Bounds on the magnetization curve of the spin-1/2 Heisenberg antiferromagnet on a partly diamond-decorated martini lattice, J = (1/4, 1, 1/4)

Spins 1/2 sit on the infinite martini lattice with each bond of one kind replaced by a bonded pair of sites, each joined to both its ends. Its 2D cell has ten sites (A1 to A3, B1 to B6, C), and C(0,−1) is C shifted by (0,−1) cells. Each cell's 18 bonds form three symmetry classes:
class 1, J₁ = 1/4: A1–B1, A1–B2, A1–B4, A1–B6, A2–B1, A2–B3, A2–B5, A2–B6, A3–B2, A3–B3, A3–B4, A3–B5 (making 9-site groups)
class 2, J₂ = 1: B1–B6, B2–B4, B3–B5 (making dimers)
class 3, J₃ = 1/4: A1–C(0,−1), A2–C, A3–C(−1,0) (original bonds, making three-arm stars)
H = Σ J Sᵢ·Sⱼ − h Σ Sᶻᵢ counts each bond once, with ħ = 1. Bound the ground-state energy per site e at every h ≥ 0, and the field h* at which all spins become polarized.

Decimal bounds and ranges are rounded outwards (lower ends down, upper ends up), the cone's coefficient of sin²θ up and its highest h down. Nonzero gaps and the trial energy's size come from the rounded bounds.

Let c₁, c₂, c₃ be the mean of ⟨S·S⟩ over each class, and m that of ⟨Sᶻ⟩, which by site letter is m = (3/10)m(A) + (3/5)m(B) + (1/10)m(C). Then e = (3/10)c₁ + (3/10)c₂ + (3/40)c₃ − hm. A piece with total spin T has Tᶻ ≤ T, so any rising line under its levels, plotted against T, is an operator inequality in Tᶻ. Averaged over the piece's symmetry copies, it holds for these means in any state. S₁, S₂, … are a piece's spins as listed, and a sum of spins shares its letter with its quantum number.

The bond A1–B1 has levels −3/4, 1/4 at T = 0, 1, so c₁ ≥ max[−3/4, m(A) + m(B) − 3/4].
The bond B1–B6 likewise gives c₂ ≥ max[−3/4, 2m(B) − 3/4].
The bond A1–C(0,−1) likewise gives c₃ ≥ max[−3/4, m(A) + m(C) − 3/4].
(a) On the triangle {A2, B1, B6}, T = S₁+S₂+S₃ gives S₁·S₂ + S₁·S₃ + S₂·S₃ = (1/2)T(T+1) − 9/8. Its lowest level for each T is −3/4, 3/4 at T = 1/2, 3/2, and Tᶻ averages to m(A) + 2m(B). So
  2c₁ + c₂ ≥ max[−3/4, (3/2)m(A) + 3m(B) − 3/2].
(b) On the three-arm star {C, A2, A1(0,1), A3(1,0)}, K = S₂+S₃+S₄ and T = S₁+K give S₁·K = (1/2)T(T+1) − (1/2)K(K+1) − 3/8. Its lowest level for each T is −3/4, −5/4, 3/4 at T = 0, 1, 2, and Tᶻ averages to 3m(A) + m(C). So
  3c₃ ≥ max[−5/4, 6m(A) + 2m(C) − 13/4].

Minimizing e under these, with c₁ ≤ 1/4, c₂ ≤ 1/4, c₃ ≤ 1/4, |m(A)| ≤ 1/2, |m(B)| ≤ 1/2 and |m(C)| ≤ 1/2, gives a broken line:
h | optimal c₁, c₂, c₃ | optimal m(A), m(B), m(C) | e ≥
0 to 1/2 | 0, −3/4, −5/12 | 1/3, 0, 0 | −41/160 − (1/10)h
1/2 to 5/4 | 0, −3/4, 1/4 | 1/2, 0, 1/2 | −33/160 − (1/5)h
above 5/4 | 1/4, 1/4, 1/4 | 1/2, 1/2, 1/2 | 27/160 − (1/2)h
As e is concave in h, and its slope is at least −1/2, only the corners need proof, each by a positive combination of the inequalities:
  h = 0: e = (3/20)c₂ + (3/20)(2c₁ + c₂) + (3/40)c₃ ≥ −9/80 − 9/80 − 1/32 = −41/160
  h = 1/2: e = (3/20)(c₂ − 2m(B)) + (3/20)(2c₁ + c₂) + (1/40)(3c₃ − 6m(A) − 2m(C)) ≥ −9/80 − 9/80 − 13/160 = −49/160
  h = 5/4: e = (3/40)(−m(A)) + (1/20)(−m(C)) + (3/20)(c₂ − 2m(B)) + (3/40)(c₃ − m(A) − m(C)) + (3/40)(4c₁ + 2c₂ − 3m(A) − 6m(B)) ≥ −3/80 − 1/40 − 9/80 − 9/160 − 9/40 = −73/160

Trial states give upper bounds. In the cone state the spins have azimuth 0° at A1, 0° at A2, 0° at A3, 255° at B1, 105° at B2, 105° at B3, 255° at B4, 255° at B5, 105° at B6, 180° at C in every cell, and one polar angle θ. So e ≤ −0.1031 sin²θ + (27/160) cos²θ − (1/2)h cos θ, which is least at cos θ ≈ 0.9196 h, up to 1.
State 1 has each class-2 bond at its lowest level with T = Tᶻ = 0, and the other spins up: c₁ = 0, c₂ = −3/4, c₃ = 1/4 and m = 1/5, so e ≤ −33/160 − (1/5)h.
State 2 has all spins up: c₁ = 1/4, c₂ = 1/4, c₃ = 1/4 and m = 1/2, so e ≤ 27/160 − (1/2)h.

The pieces are added one at a time below. Gaps are relative to 0.2062, the size of the trial energy at h = 0. The last column is what the inequalities allow once e is at most the trial energy, before that is rounded.
h | e ≥ from bonds | with (a) | with (b) | e ≤ | gap | m over its saturated value
0 | −0.5063 | −0.2813 | −0.2563 | −0.2062 (state 1) | 24% | ≤ 0.40
0.2 | −0.5063 | −0.3013 | −0.2763 | −0.2462 (state 1) | 15% | ≤ 0.40
0.4 | −0.5063 | −0.3213 | −0.2963 | −0.2862 (state 1) | 4.9% | 0.15 to 0.40
0.6 | −0.5063 | −0.3413 | −0.3263 | −0.3262 (state 1) | 0% (both are −261/800) | 2/5
0.8 | −0.5088 | −0.3663 | −0.3663 | −0.3662 (state 1) | 0% (both are −293/800) | 2/5
1 | −0.5188 | −0.4063 | −0.4063 | −0.4062 (state 1) | 0% (both are −13/32) | 2/5
1.2 | −0.5288 | −0.4463 | −0.4463 | −0.4462 (state 1) | 0% (both are −357/800) | 2/5

For 1/2 < h < 5/4 the lower bound meets state 1, which proves a magnetization plateau at m = 1/5, or 2/5 of saturation. Above h = 5/4 the lower bound equals the polarized state's energy, so h* ≤ 5/4 = 1.25. The cone is lower than that state up to h = 1.087. Small tilts εu, with u = 0, 0, 0, 1, 0, 0, 0, 0, −1, 0 on A1, A2, A3, B1, B2, B3, B4, B5, B6, C, do better. As Σ(uᵢ − uⱼ)² is 4, 4 and 0 by class, they change a cell's energy by ε²/2 times hΣSᵢuᵢ² − ΣJSᵢSⱼ(uᵢ − uⱼ)² = h − 5/4, which is negative for h < 5/4. So h* = 5/4 exactly.